Relaxation rate of a facilitated spin chain with additive rates

In equilibrium the sites of an infinite chain independently hold 0 or 1, with probabilities 1/3 and 2/3. Site i is redrawn at a rate equal to the number of the sets {i + 1}, {i − 2, i + 2} and {i − 1, i + 2} that hold only 1's. Bound the generator's gap Δ.

All bounds are rounded outwards (lower ones down, upper ones up). The percentage width comes from the printed bounds, as does the percentage after “at least”, which is rounded down.

Minus the generator is H = Σhᵢ, where hᵢ = g(1 − average over site i), and the rate g depends on the context, which is written with a dot for that site. A site with 11 on its right is always mobile, so that string can spread to free any site, and only constants are invariant.

On 2 free sites (in parentheses) between fixed ones, the slowest blocks of H are
00(00,01,10,11)10: [[2,−2,0,0], [−1,3,0,−2], [0,0,2,−2], [0,−1,−1,2]]/3, characteristic polynomial x(x − 1)(3x² − 6x + 2), eigenvalues 0, (3 − √3)/3, 1, (3 + √3)/3
00(00,01,10,11)11 (and 2 more with this spectrum): [[2,−2,0,0], [−1,3,0,−2], [0,0,4,−4], [0,−1,−2,3]]/3, characteristic polynomial x(3x − 4)(3x² − 8x + 3), eigenvalues 0, (4 − √7)/3, 4/3, (4 + √7)/3
00(01,11)00 (and 3 more with this spectrum): [[2,−2], [−1,1]]/3, eigenvalues 0, 1
00(01,10,11)01 (and 1 more with this spectrum): [[2,0,−2], [0,2,−2], [−1,−1,2]]/3, eigenvalues 0, 2/3, 4/3
01(00,01,10,11)10 (and 1 more with this spectrum): [[4,−2,−2,0], [−1,5,0,−4], [−1,0,3,−2], [0,−2,−1,3]]/3, characteristic polynomial x(x − 1)(3x² − 12x + 11), eigenvalues 0, 1, (6 − √3)/3, (6 + √3)/3

On 3 free sites, the slowest blocks of H are
00(000,001,010,011,100,101,110,111)10: [[2,−2,0,0,0,0,0,0], [−1,3,0,−2,0,0,0,0], [0,0,4,−2,0,0,−2,0], [0,−1,−1,4,0,0,0,−2], [0,0,0,0,4,−2,−2,0], [0,0,0,0,−1,5,0,−4], [0,0,−1,0,−1,0,4,−2], [0,0,0,−1,0,−2,−1,4]]/3, characteristic polynomial x(x − 1)(3x − 4)(x − 2)(27x⁴ − 153x³ + 276x² − 178x + 32), eigenvalues 0, 0.291, 0.841, 1, 4/3, …
00(000,001,010,011,100,101,110,111)11: [[2,−2,0,0,0,0,0,0], [−1,3,0,−2,0,0,0,0], [0,0,6,−4,0,0,−2,0], [0,−1,−2,5,0,0,0,−2], [0,0,0,0,6,−4,−2,0], [0,0,0,0,−2,6,0,−4], [0,0,−1,0,−1,0,8,−6], [0,0,0,−1,0,−2,−3,6]]/3, eigenvalues 0, 0.297, 0.854, 1.40, 1.80, …
00(001,010,011,100,101,110,111)01: [[2,0,−2,0,0,0,0], [0,4,−2,0,0,−2,0], [−1,−1,4,0,0,0,−2], [0,0,0,2,−2,0,0], [0,0,0,−1,3,0,−2], [0,−1,0,0,0,5,−4], [0,0,−1,0,−1,−2,4]]/3, characteristic polynomial x(729x⁶ − 5832x⁵ + 18063x⁴ − 27594x³ + 21690x² − 8184x + 1144), eigenvalues 0, 0.340, 0.585, 1.14, 1.48, …

Upper bounds. A test function Σₓe^(ikx)uₓ gives Δ ≤ f/S, its Dirichlet form over its variance, per site. Below, [w] is 1 where the string w occurs and 0 elsewhere. For u = [000000] at k = 0, f sums probability × rate × |change|² over one direction of each move that contributes: 00000(1→0)1 4/2187 × 1/3 × 1. S is the Fourier sum of the covariances at all distances, and both come from unrounded values. The best few distinct bounds from each length of string, with k the best multiple of π/2 or π/3 for each u:
u | mean | covariance at distance 0, 1, … | k | S | f | Δ ≤
[0] | 1/3 | 2/9 | 0 | 2/9 | 28/81 | 14/9
[00] | 1/9 | 8/81, 2/81 | 0 | 4/27 | 124/729 | 31/27
[10] | 2/9 | 14/81, −4/81 | π | 22/81 | 320/729 | 160/99
[000] | 1/27 | 26/729, 8/729, 2/729 | 0 | 46/729 | 20/729 | 10/23
[010] | 2/27 | 50/729, −4/729, 8/729 | π | 74/729 | 4/27 | 54/37
[0000] | 1/81 | 80/6561, 26/6561, 8/6561, 2/6561 | 0 | 152/6561 | 4/729 | 9/38
[00000] | 1/243 | 242/59049, 80/59049, 26/59049, 8/59049, … | 0 | 158/19683 | 4/2187 | 18/79
[000000] | 1/729 | 0.00137, 0.000455, 80/531441, 26/531441, … | 0 | 1444/531441 | 4/6561 | 81/361
Optimizing u on 2, 3, 7, 9 sites (2, 4, 64, 256 parameters, 0.4 s) gives Δ ≤ 1.13, 0.427, 0.153, 0.139 at k = 0.

Lower bounds. Let εₘ be the least nonzero level of m consecutive terms with the worst fixed boundary. Terms more than 2 apart commute, so their products are ≥ 0, and ‖h‖ ≤ 3. Squaring the block and adding its translates, as Knabe did, then gives Δ ≥ (mεₘ − 2² × 3)/(m − 2), which no length below makes positive. More flexibly, a semidefinite program makes Σᵢⱼhᵢhⱼ/(m − |i − j|) − γΣhᵢ/m + Y⊗1 − 1⊗Y ≥ 0 on the block, where Y acts on the excited states of m − 1 terms, within each class of strings that they connect. Over all translates Y cancels and only distant products are missing, so H² ≥ γH and Δ ≥ γ.
m | largest matrix | εₘ ≥ | that boundary | unknowns in Y | γ | seconds
3 | 8 | 0.2909 | 00…10 | 70 | 0.0845 | 0.09
4 | 16 | 0.2269 | 00…10 | 336 | 0.106 | 0.2
5 | 32 | 0.1926 | 00…10 | 1464 | 0.109 | 1
6 | 64 | 0.1718 | 00…10 | 6104 | 0.110 | 57
7 | 128 | 0.1583 | 00…10 | – | not run | 0.1
8 | 256 | 0.1489 | 00…10 | – | not run | 0.4

What mattered at m = 5. Each version of that inequality is limited by a worst block state (uncertified), whose products at distance 0, 1, … add up to about the best γ, in units of its energy. With Y = 0 it has 8, 5, 41, 33, 13% of its energy on successive terms, whereas Y forces equal shares.
version | % of its energy in the leading contexts | products by distance | γ
Y = 0 | 00·11: 78, 00·10: 10, 10·01: 8, 01·11: 2, the rest: 2 | 1.037, −0.809, −0.257, 0.017, 0.001 | none
no products beyond distance 2 | 00·11: 74, 00·10: 18, 01·11: 3, 10·01: 2, the rest: 3 | 1.0320, −0.9359, −0.0006 | 0.0955
full | 00·11: 76, 00·10: 20, 01·11: 2, 01·10: 1, the rest: 1 | 1.024, −0.956, 0.037, 0.004, 0.002 | 0.109

So 0.110 ≤ Δ ≤ 0.139, a width of 21% of the upper bound. The level ε₈ exceeds Δ by at least 7.1%.